Quantum energy of a crystal with the triangular structure at T = 1/4

An infinite planar crystal has lattice vectors (1, 0) and (0, 1) along two unit axes at 60°, with A of mass 1 at (0, 0). Each pair along a unit vector n has energy ½κ(n·(u − u′))² in its in-plane displacements, with κ = 1 at distance 1. With ħ and Boltzmann's constant 1, bound W, the excess of the quantum over the classical mean energy per mode.

Bounds are rounded outwards (lower ones down, upper ones up), and the gaps between them come from the printed numbers.

W is the mean of g = T(y coth y − 1), y = 2√x, over the eigenvalues x = ω² of D, the matrix of force constants. As a sum of 2Tx/(x + ν²) over Matsubara frequencies ν, g(x) has derivatives of alternating sign. Since (a − b)² ≤ 2a² + 2b² for each spring, x is at most twice the highest ω² of one atom with the rest clamped, so x ≤ 6.

Each site has six springs, so its own block of D has eigenvalues 3, 3 and it adds to tr D² 2×3² + 6×1 = 24.

For k = 0, 1, …, the moments mₖ = ⟨xᵏ⟩ begin 1, 3, 12, 219/4, 1071/4, 10899/8, 56841/8, 2411433/64. The means of (6 − x)xᵏ begin 3, 6, 69/4, 243/4, 1953/8, 8553/8.

A Gauss, Radau or Lobatto rule replaces the spectrum by a few weighted nodes with the same moments up to order K, fixing none, one or both ends of x's range as nodes. The others are the roots of a polynomial that is orthogonal under the weight which vanishes at those ends. The rule integrates a Hermite interpolant of g, whose remainder has one sign, so rules with a node at 0 give lower bounds and the others upper bounds.
K = 1: Lobatto gives (1/2) g(0) + (1/2) g(6), so W ≥ 0.487.
   Gauss gives g(3), so W ≤ 0.618.
K = 2: Radau gives (1/4) g(0) + (3/4) g(4), so W ≥ 0.563.
   Radau gives (3/4) g(2) + (1/4) g(6) ≈ 0.347 + 0.244, so W ≤ 0.591.
K = 3: Lobatto gives (7/46) g(0) + (384/575) g(23/8) + (9/50) g(6) ≈ 0 + 0.40051 + 0.17548, so W ≥ 0.5759.
   Gauss, from the roots of 4x² − 25x + 27, gives 0.53599 g((25 − √193)/8) + 0.464009 g((25 + √193)/8) ≈ 0.187507 + 0.395694, so W ≤ 0.5833.
K = 4: Radau, from the roots of 36x² − 260x + 383, gives (35/383) g(0) + 0.5450 g((65 − √778)/18) + 0.3636 g((65 + √778)/18) ≈ 0 + 0.2575 + 0.3222, so W ≥ 0.5797.
   Radau, from the roots of 4x² − 20x + 17, gives 0.413155 g((5 − 2√2)/2) + 0.464894 g((5 + 2√2)/2) + (5/41) g(6) ≈ 0.11874 + 0.34399 + 0.11889, so W ≤ 0.5817.
K = 5: Lobatto, from the roots of 238x² − 1482x + 1851, gives (511/7404) g(0) + 0.47620 g(1.7292) + 0.3675 g(4.498) + (533/6108) g(6) ≈ 0 + 0.19732 + 0.29799 + 0.08507, so W ≥ 0.58038.
   Gauss, from the roots of 140x³ − 1248x² + 2970x − 1599, gives 0.2717205 g(0.760904) + 0.4334047 g(2.8082) + 0.2948748 g(5.34518) ≈ 0.058044 + 0.255684 + 0.267217, so W ≤ 0.58095.
K = 6: Radau, from the roots of 1066x³ − 10974x² + 33241x − 27829, gives 0.051403 g(0) + 0.373601 g(1.38597) + 0.32690 g(3.4519) + 0.2480934 g(5.456720) ≈ 0 + 0.130515 + 0.222313 + 0.227796, so W ≥ 0.58062.
   Radau, from the roots of 1022x³ − 7966x² + 15959x − 6809, gives 0.20096 g(0.58429) + 0.426731 g(2.34247) + 0.309899 g(4.86776) + 0.06241 g(6) ≈ 0.034142 + 0.221312 + 0.264491 + 0.060842, so W ≤ 0.58079.

Gaps are relative to the last row's midpoint, W ≈ 0.581, and K = 9 is skipped.
K | W ≥ | W ≤ | gap/W
6 | 0.58062 | 0.58079 | 0.029%
7 | 0.580687 | 0.580736 | 0.0084%
8 | 0.580707 | 0.580722 | 0.0026%
10 | 0.5807142 | 0.5807155 | 0.00022%
11 | 0.58071467 | 0.58071505 | 6.5×10⁻⁵%
These rules and 18 exact moments took 0.06 s. The Wigner–Kirkwood series begins 1 − 16/15 + 584/315 − 272/75 ≈ −1.839, with growing terms. At K = 8, knowing only x ≤ 12 gives W ≤ 0.580729, and having no ceiling W ≤ 0.580736, which multiply the gap by 1.5 and 1.9.

The derivatives of √x alternate too, so the K = 11 rules put the zero-point energy per mode at 0.8185 ≤ ⟨ω⟩/2 ≤ 0.8204.